48 particles with the inverse-cube repulsion 1/r³ in a periodic 2D cell

48 identical classical particles lie in a periodic cell of area 48, which is a 60° rhombus. They and their images interact by v(r) = 1/r³. Enclose e₀, the least value of the energy per particle e.

Bounds, including the one on the difference from the infinite crystal, are rounded outwards (lower ones down, upper ones up). Gaps come from the printed bounds.

The edges are 7.445, 7.445, and the wave exp(2πik·x) with indices (n₁ n₂) has k² = q/41.569, where q = n₁² + n₂² − n₁n₂. Take Ewald's split v = s + w with s = ∫ exp(−τr²) τ^(1/2) dτ/Γ(3/2) over τ > π, and let a hat denote the Fourier transform. Then e = b + ½ Σ s(r) + ½ Σ m ŵ(k). The first sum is over a particle's partners and images, averaged over particles, and the second over k ≠ 0, with m = |Σ exp(2πik·x)|²/2304. The constant is b = [ŵ(0) − w(0)]/2 = 4.188790205. Both sums are nonnegative, so e₀ ≥ 4.188.

A Bravais lattice fits if its reciprocal basis has integer indices with determinant ±48. The best found are:
basis | q | first three r (partners) | ½ Σ s | ½ Σ m ŵ | e, at most
(4 8) (4 −4) | 48, 48 | 1.075 (6), 1.861 (6), 2.149 (6) | 0.1552407924 | 0.1023415530 | 4.44637256
(1 7) (7 1) | 43, 43 | 1.017 (4), 1.241 (2), 1.612 (2) | 0.18201 | 0.11653 | 4.4874
(5 7) (4 −4) | 39, 48 | 0.969 (2), 1.075 (2), 1.231 (2) | 0.1929 | 0.1219 | 4.5036
(7 3) (2 −6) | 37, 52 | 0.943 (2), 1.118 (2), 1.211 (2) | 0.2087 | 0.1296 | 4.5271
None of 304 numerical descents beats the first.

Following Delsarte and Yudin, move a function g(x) = Σ g_k cos(2πk·x)/48 from the first sum to the second. Both stay nonnegative if g lies below s summed over images and g_k ≥ −ŵ(k), and the bound rises by [g₀ − g(0)]/2. Linear programs find g, and Taylor bounds on boxes prove the inequality. Gaps are relative to the 0.258 between b and the upper bound. Unused waves have g_k = 0, so their ½ Σ m ŵ is dropped, which is listed for the best trial on the same scale. The relaxed (dual) optimum can give an unused wave an impossible m ≤ −0.002, and the first with k² < 5.5 is named.
q up to | waves | lower bound | gap | dropped | violated | seconds
13 | 54 | 4.223 | 87% | 40% | m(4 4) = −0.37 | 0.2
27 | 96 | 4.299 | 57% | 40% | m(6 4) = −0.28 | 0.2
43 | 162 | 4.340 | 41% | 40% | m(9 5) = −0.0055 | 0.2
93 | 348 | 4.44532 | 0.41% | under 0.1% | m(11 8) = −0.18 | 0.6 (second of two passes)
139 | 510 | 4.4463421 | 0.012% | under 0.1% | – | 0.7 (second of two passes)
208 | 756 | 4.44637160 | 0.00037% | under 0.1% | – | 1.1 (second of two passes)
So 4.44637160 ≤ e₀ ≤ 4.44637256. The smallest gaps also reflect the solver's tolerance, which tightens from row to row.

Some waves of the best certificate, with m averaged over those related by symmetry (uncertified; 0 means zero within the solvers' tolerance):
indices | number | q | k | ŵ | ŵ + g_k | m, relaxed | m, trial
(1 1) | 6 | 1 | 0.155 | 7.38 | 7.96 | 0 | 0
(2 1) | 6 | 3 | 0.269 | 4.71 | 5.16 | 0 | 0
(2 2) | 6 | 4 | 0.310 | 3.94 | 4.34 | 0 | 0
(5 5) | 6 | 25 | 0.776 | 0.310 | 0.215 | 0 | 0
(6 3) | 6 | 27 | 0.806 | 0.253 | 0.150 | 0 | 0
(6 4) | 12 | 28 | 0.821 | 0.229 | 0.128 | 0 | 0
(6 5) | 12 | 31 | 0.864 | 0.170 | 0.0739 | 0 | 0
(6 6) | 6 | 36 | 0.931 | 0.105 | 0.023 | 0 | 0
(7 4) | 12 | 37 | 0.943 | 0.0952 | 0.014 | 0 | 0
(7 5) | 12 | 39 | 0.969 | 0.0787 | 0.0070 | 0 | 0
(7 6) | 12 | 43 | 1.017 | 0.0541 | 4.5×10⁻⁶ | 0 | 0
(8 4) | 6 | 48 | 1.075 | 0.0341 | 0 | 1 | 1
(7 7) | 6 | 49 | 1.086 | 0.0311 | 4.7×10⁻⁶ | 0 | 0
(8 5) | 12 | 49 | 1.086 | 0.0311 | 1.2×10⁻⁶ | 0 | 0
(8 6) | 12 | 52 | 1.118 | 0.0237 | 4.1×10⁻⁵ | 0 | 0
(8 7) | 12 | 57 | 1.171 | 0.0151 | 0.0042 | 0 | 0
(9 5) | 12 | 61 | 1.211 | 0.0106 | 0.0082 | 0 | 0
(9 6) | 12 | 63 | 1.231 | 0.00886 | 0.010 | 0 | 0
(8 8) | 6 | 64 | 1.241 | 0.00811 | 0.0093 | 0 | 0
(9 7) | 12 | 67 | 1.270 | 0.00623 | 0.011 | 0 | 0

The infinite triangular crystal has e = 4.4463725502. The trial matches that, and nothing in this cell is more than 9.6×10⁻⁷ lower.